A particle in a convex hexagon

The vertices are A(0, 0), B(10, 0), C(9, 7), D(5, 7), E(1, 4) and F(0, 1). Bound the lowest eigenvalue λ of the continuum −∇² with hard walls.

Bounds are rounded outwards (lower ones down, upper ones up), and mean energies are rounded up. Gaps and errors come from the printed bounds.

Each side has a linear function d that vanishes on it, and a point's distance from it is d/|∇d|.

side | function | length | value at (6, 4) | length/distance
AB | d₁ = y | 10 | 4 | 5/2
BC | d₂ = 70 − 7x − y | 5√2 | 24 | 25/12
CD | d₃ = 7 − y | 4 | 3 | 4/3
DE | d₄ = 3x + 13 − 4y | 5 | 15 | 5/3
EF | d₅ = 3x + 1 − y | √10 | 15 | 2/3
FA | d₆ = x | 1 | 6 | 1/6

The area is S = 56, the perimeter P = 30.233, and the last column adds up to Q = 8.41667. As 31d₁ + 3d₂ + 7d₄ = 301, the inradius is R ≤ 301/(31 + 15√2 + 35) ≤ 3.452. With j = 2.4048255… the first zero of J₀, the classical inequalities for convex regions give:

name | inequality | bound
Hersch | λ ≥ (π/2R)² | 0.2070
Makai | λ ≥ (πP/4S)² | 0.1797
Faber–Krahn | λ ≥ πj²/S | 0.3244
Pólya–Szegő | λ ≤ j²Q/2S | 0.4346
Pólya | λ ≤ (πP/2S)² | 0.7192

Next, |∇ψ|² = (∂yψ)² + (∂xψ)². The longest chords in these directions are 7×(0, 1) (between D and (5, 0)) and 10×(1, 0) (between B and A). On a chord t×v, the squared derivative along v costs at least π²/t², so λ ≥ π²(1/49 + 1/100) ≥ 0.3001.

Barta's bound is the infimum of −∇²φ/φ for a positive φ. With φ = d₁ d₂^0.9 d₃^0.4 d₄^0.7 d₅^0.2 d₆^0.6 that ratio is

4.5/d₂² + 0.24/d₃² + 5.25/d₄² + 1.6/d₅² + 0.24/d₆² + 1.8/(d₁d₂) + 0.8/(d₁d₃) + 5.6/(d₁d₄) + 0.4/(d₁d₅) − 0.72/(d₂d₃) + 21.42/(d₂d₄) + 7.2/(d₂d₅) + 7.56/(d₂d₆) − 2.24/(d₃d₄) − 0.16/(d₃d₅) − 3.64/(d₄d₅) − 2.52/(d₄d₆) − 0.72/(d₅d₆).

Exact Bernstein coefficients on 17 triangles show it to be at least 0.265. At (5, 3.7), where d = (3.7, 31.3, 3.3, 13.2, 12.3, 5), it is 0.2657. This bound is below Faber–Krahn's.

Crouzeix–Raviart elements prove λ₂ ≥ 0.773, so Temple's bound is mean − variance/(0.773 − mean). The trial states are d₁d₂d₃d₄d₅d₆ times a polynomial. The mean energy and variance below belong to the polynomial that is best for Temple, and Rayleigh's upper bound has its own.

degree | terms | mean | variance | Temple | Rayleigh | gap/Rayleigh | time
0 | 1 | 0.5616 | 0.240 | no bound | 0.5616 | – | 7 ms
1 | 3 | 0.4346 | 0.0579 | 0.2635 | 0.4249 | 38% | 9 ms
2 | 6 | 0.4309 | 0.0405 | 0.3125 | 0.3948 | 21% | 10 ms
4 | 15 | 0.4329 | 0.0368 | 0.3246 | 0.3791 | 14% | 20 ms
6 | 28 | 0.4215 | 0.0296 | 0.3372 | 0.3755 | 10% | 30 ms
8 | 45 | 0.4143 | 0.024752 | 0.3452 | 0.37447 | 7.8% | 50 ms

Lehmann–Goerisch with 746 quintic finite-element functions gives 0.3738471 ≤ λ ≤ 0.3738472. Measured from the latter, Temple's error at degree 8 is about 46 times Rayleigh's. At F, with 161.6°, ψ grows as r^1.11, but these polynomials as r².